Second-order bounds on the number of promoted electrons in PH₂

PH₂ lies in the yz plane, with z pointing from P along the bisector of its two equal bonds. It has P–H = 1.43 Å and ∠HPH = 91°. Ĥ is the Coulomb Hamiltonian of 7 electrons (10 more are frozen) in 6 orbitals: 4a₁² 2b₂² 5a₁² 2b₁¹ of Hartree–Fock (ROHF) in cc-pVDZ, and the 2 virtual combinations closest to the STO-3G space. Its rounded integrals define a finite-basis problem, not the continuum one. Energies are in Eh, with totals counted from E(ROHF) = −341.867 Eh. The spin-averaged Fock levels are 4a₁ −0.818 (68% on P), 2b₂ −0.514 (59% on H), 5a₁ −0.417 (80% on P), 2b₁ −0.156 (100% on P), 3b₂ 0.384 (59% on P) and 6a₁ 0.479 (53% on P). Percentages are uncertified weights of orbitals on sets of like atoms and, below, of vectors in excitations i → a of the ROHF determinant (only the largest are listed).

ψ is the lowest of 49 ²B₁ states (in C₂v), and A is the number of promoted electrons, the total occupation of the orbitals that ROHF leaves empty. Operators are projected on these states. Enclose ⟨A⟩ in ψ with a width quadratic in the error of the trial states φ: Ritz vectors in the Hartree–Fock determinant's Krylov spaces. A sharp floor under the second level may be used. Bounds are rounded outwards. Widths are taken from the printed bounds; other table entries, intermediate steps and diagnostics use unrounded values.

As exceptions, shares of the width and ratios quoted in the text come from the printed numbers. The bound s on the sine of φ's angle to ψ is rounded up.

The one-electron matrix of A has the rounded eigenvalues 0 (×4), 1 (×2). Filling the unrounded ones from either end with 4 up spins and 3 down spins gives A₋ = 0 ≤ A ≤ A₊ = 4. The second ²B₁ level (71% 2b₂ → 3b₂), rounded down, is β = 0.436. A verified Cholesky factorization of Ĥ − β plus a rank-one term proves that only ψ lies below it (this step needs the whole matrix, and is not timed below). Let E and a be the means in φ, r = (Ĥ − E)φ, σ = ‖r‖ and f = (A − a)φ. By Temple and Eckart, the sine of φ's angle to ψ is at most s = σ/√(σ² + (β − E)²).

For x ⊥ φ, subtracting [Ĥ, |x⟩⟨φ| − |φ⟩⟨x|] from A leaves ⟨A⟩ unchanged since ψ is an eigenstate (the hypervirial theorem). In φ, the mean becomes a′ = a − 2⟨r, x⟩ and the spread ρ = ‖f − Kx‖, where K is Ĥ − E projected off φ. Splitting ψ along and across φ then puts ⟨A⟩ between a′ ∓ 2sρ + s²(A∓ − a′ ∓ 2σ‖x‖), and solving Kx ≈ f removes the term linear in s.

Krylov 6 has E = −0.0333 and σ = 0.002445, so s = 0.002445/√(0.002445² + 0.4693²) ≈ 0.00521. It has a = 0.052520, ‖f‖ = 0.3165 and ⟨r, f⟩ = 3.38×10⁻⁶. On f, K has mean 1.2438 and root mean square 1.2736, so the best multiple is x = (1.2438/1.2736²) f = 0.767 f, with ρ = 0.3165×√(1 − (1.2438/1.2736)²) ≈ 0.0681. With x minimizing ρ among m vectors f, Kf, …:
m | ms | ρ | ‖x‖ | a′ | 2sρ | lower | upper
0 | – | 0.317 | 0 | 0.052520 | 0.00330 | 0.0492 | 0.0560
1 | 0.9 | 0.0681 | 0.243 | 0.052514 | 0.000710 | 0.0518 | 0.0534
2 | 2 | 0.0261 | 0.266 | 0.052536 | 0.000272 | 0.05226 | 0.05292
4 | 4 | 0.00665 | 0.278 | 0.052534 | 6.93×10⁻⁵ | 0.05246 | 0.05271
8 | 6 | 0.000202 | 0.280 | 0.052552 | 2.11×10⁻⁶ | 0.05254 | 0.05267

At m = 8 the bounds are 0.052552 − 2.11×10⁻⁶ − 2.71×10⁻⁵×(0.053 + 0.0014) and 0.052552 + 2.11×10⁻⁶ + 2.71×10⁻⁵×(3.947 + 0.0014). The two terms in ρ are then 3.2% of the width, against 97% at m = 0. The last x is 26% 2b₂ 5a₁ → 3b₂ 6a₁, 19% 2b₂² → 3b₂² and 12% 5a₁² → 3b₂², and its largest contributions to a′ − a are 8.2×10⁻⁵ (2b₂² → 6a₁²), −8.1×10⁻⁵ (4a₁ → 6a₁) and 7.5×10⁻⁵ (2b₂ → 3b₂).

Diagonalization gives 0.0525588, from which these errors are counted. Each row uses the first m within 15% of its best width, and the last column divides its width by 0.0526, the distance from ROHF's 0 to the uncertified true 0.0526 (A₋ or A₊ marks a bound no better than that):
φ | dimension | σ | s | error of a | of the last a′ | width at m = 0 | m used | lower | upper | relative width
ROHF | 1 | 0.204 | 0.425 | −0.053 | −0.053 | 0.73 | 0 | A₋ | 0.73 | 14
Krylov 2 | 2 | 0.0568 | 0.121 | −0.0084 | −0.0035 | 0.18 | 4 | 0.046 | 0.109 | 1.2
Krylov 4 | 4 | 0.0105 | 0.0224 | −0.00040 | −0.00024 | 0.032 | 8 | 0.0522 | 0.0544 | 0.042
Krylov 6 | 6 | 0.00244 | 0.00521 | −3.9×10⁻⁵ | −6.5×10⁻⁶ | 0.0068 | 8 | 0.05254 | 0.05267 | 0.0025
Krylov 8 | 8 | 0.000308 | 0.000658 | −2.5×10⁻⁶ | −1.2×10⁻⁷ | 0.00084 | 16 | 0.0525586 | 0.0525605 | 3.6×10⁻⁵

For ROHF the commutator gains less than 15%. From Krylov 2 to Krylov 8, s falls 180-fold, the plain width 210-fold and the corrected one 33000-fold. The largest changes of occupation from ROHF are 4a₁ −0.010, 2b₂ −0.026, 5a₁ −0.016, 3b₂ +0.029 and 6a₁ +0.024 (uncertified).

Changing ∠HPH from 91°, with new orbitals, Krylov 8 gives:
∠HPH | ROHF | range | s | m | ρ | a′ | lower | upper
120° | 0 | [0, 4] | 0.0015 | 16 | 2.4×10⁻⁷ | 0.0548072 | 0.0548071 | 0.0548150
140° | 0 | [0, 4] | 0.0033 | 8 | 0.00048 | 0.064078 | 0.064074 | 0.064124
160° | 0 | [0, 4] | 0.014 | 16 | 5.1×10⁻⁶ | 0.07816 | 0.07814 | 0.07885

So ⟨A⟩ rises at each step from 91° to 160°.